Stretching zero-point energy of methylamine borane

Consider the 8 bonds to hydrogen of methylamine borane (SMILES [BH3-][NH2+]C), leaving out all other motion: 1 and 2 are C–H (1.098 Å, a = 1.92 Å⁻¹); 3 is C–H (1.101 Å, a = 1.94 Å⁻¹); 4 and 5 are N–H (1.023 Å, a = 2.16 Å⁻¹); 6 is B–H (1.224 Å, a = 1.67 Å⁻¹); 7 and 8 are B–H (1.224 Å, a = 1.67 Å⁻¹). With Δrᵢ a bond's extension and aᵢ its Morse parameter, let xᵢ = aᵢΔrᵢ ∈ ℝ, pᵢ = −i∂/∂xᵢ and yᵢ = 1 − exp(−xᵢ). Wilson's kinetic matrix and B3LYP/def2-SVP force constants, rounded and without couplings under 0.4%, give symmetric matrices g and f. In cm⁻¹, H = p·gp + y·fy, with

p·gp = 66.8(p₁² + p₂²) + 68.2p₃² + 83.7(p₄² + p₅²) + 50.9(p₆² + p₇² + p₈²) − 3.2p₁p₂ − 3.6(p₁p₃ + p₂p₃) − 3p₄p₅ − 3.4(p₆p₇ + p₆p₈ + p₇p₈),
y·fy = 37200(y₁² + y₂²) + 35300y₃² + 37000(y₄² + y₅²) + 30000(y₆² + y₇² + y₈²) + 790(y₆y₇ + y₆y₈) + 810y₇y₈.

Bound its lowest eigenvalue E. All claims are about this model, not about experiment.

Bounds, including any figure marked "at least", are rounded outwards (lower ones down, upper ones up); within lower bounds, ε and d·η/2 are rounded up, and the bonds' energies down. The percentages below come from the printed numbers.

Uncoupled, each bond would be a Morse oscillator with energy √(gᵢᵢfᵢᵢ) − gᵢᵢ/4, in all 2·1559.676 + 1534.549 + 2·1738.876 + 1222.993 + 2·1222.993 = 11800.632. Since |2gᵢⱼpᵢpⱼ| ≤ ε(gᵢᵢpᵢ² + gⱼⱼpⱼ²) for ε = |gᵢⱼ|/√(gᵢᵢgⱼⱼ), and likewise for f, paying for the cross terms leaves the shares (0.949, 0.949, 0.946, 0.982, 0.982, 0.932, 0.932, 0.932) of the gᵢᵢ and (1, 1, 1, 1, 1, 0.972, 0.972, 0.972) of the fᵢᵢ. So E ≥ 2·1519.8 + 1492.99 + 2·1723.34 + 1164.28 + 2·1164.28 = 11472.11, and with one quantum in bond 6 the next level is at least 13729.52.

Completing a square with any vector field F(x) gives p·gp ≥ div F − F·g⁻¹F. Take F = N(y − η) for a matrix N with diagonal d, so that div F = Σdᵢ(1 − yᵢ), and put η = f⁻¹d/2. What remains is a quadratic form, and

E ≥ tr N − d·η/2 whenever f − Nᵀg⁻¹N ⪰ 0.

For N = diag(1536.1, 1536.1, 1509.3, 1743.9, 1743.9, 1209.3, 1209.5, 1209.5) that matrix has the pivots 1830, 1410, 3.49, 654, 5.17, 1200, 893, 7.10, and E ≥ 11697.6 − 124.57. The choice N = √(gf) makes the matrix vanish. Its trace is half the sum of the harmonic frequencies 2419.0, 2495.4, 2495.9, 3048.8, 3168.0, 3190.3, 3487.9, 3551.0, which before their rounding is at least 11928.132. It has d = (1576.12, 1576.12, 1551.32, 1759.73, 1759.73, 1235.04, 1235.04, 1235.04) and η = (0.0212, 0.0212, 0.0220, 0.0238, 0.0238, 0.0201, 0.0200, 0.0200), whose unrounded values give d·η/2 ≤ 129.427.

From above, take the product of exp(−bᵢ(1 − mᵢ)xᵢ + bᵢyᵢ), with b = (23.6, 23.6, 22.75, 21.03, 21.03, 24.28, 24.28, 24.28) and means ⟨y⟩ = m = (0.0212, 0.0212, 0.022, 0.0238, 0.0238, 0.0201, 0.0201, 0.0201). Its energy is 5836.60 (kinetic) + 5835.25 (variances) + 129.77 (m·fm). Ritz's method multiplies it by polynomials in y. Each distance below is to the best opposite bound, 11798.727694 or 11798.727698, relative to the anharmonic correction 129.427.

method | bound | distance | time
N diagonal | ≥ 11573.03 | 174% | 40 ms
N on bonds that meet (22 entries) | ≥ 11798.705 | 0.018% | 40 ms
N full (64 entries) | ≥ 11798.705 | 0.018% | 20 ms
degree 0 (1 function) | ≤ 11801.7 | 2.3% | 50 ms
degree 2 (45 functions) | ≤ 11798.772 | 0.034% | 70 ms
degree 4 (495 functions) | ≤ 11798.72783 | 0.00011% | 100 ms
degree 6 (3003 functions) | ≤ 11798.727698 | 3.1×10⁻⁶% | 300 ms

Temple's inequality, with the variance 0.005582 at degree 6 and the next level's bound 13729.52, gives E ≥ 11798.727694. That beats the full N. So 11798.727694 ≤ E ≤ 11798.727698 for methylamine borane, and the uncoupled value is too high by at least 1.9.

Forcing some entries of N to zero, and maximizing its trace again, shows what the 5 kinds of pair with the largest |NᵢⱼNⱼᵢ| are worth; the loss is the fall in the lower bound. Couplings are relative to the geometric mean of the diagonal, and the correlation of the y's is the Ritz state's.

pairs | bonds | in g | in f | correlation | loss
(1,3) (2,3) | C–H, C–H | −0.027 | 0 | −0.013 | 58
(1,2) | C–H, C–H | −0.024 | 0 | −0.012 | 37
(4,5) | N–H, N–H | −0.018 | 0 | −0.009 | 31
(6,7) (6,8) | B–H, B–H | −0.033 | 0.013 | −0.023 | 36
(7,8) | B–H, B–H | −0.033 | 0.013 | −0.023 | 25

For other masses, recalculate the full N, and the Ritz value at degree 6 with b and m adapted to the new g. A deuteron on bond 1 makes g₁₁ = 35.99 and 11386.818 ≤ E ≤ 11386.842. A deuteron on bond 3 makes g₃₃ = 36.75 and 11393.630 ≤ E ≤ 11393.653. A deuteron on bond 4 makes g₄₄ = 44.71 and 11334.756 ≤ E ≤ 11334.778. A deuteron on bond 6 makes g₆₆ = 27.59 and 11477.957 ≤ E ≤ 11477.980. A deuteron on bond 7 makes g₇₇ = 27.59 and 11477.954 ≤ E ≤ 11477.977. In this model deuterium therefore prefers bond 4 (N–H), by at least 52 cm⁻¹.

Gaps and ratios use the printed bounds unless stated. Intermediate decimals and uncertified values are each rounded from full precision. The final lower bound is from Temple's inequality.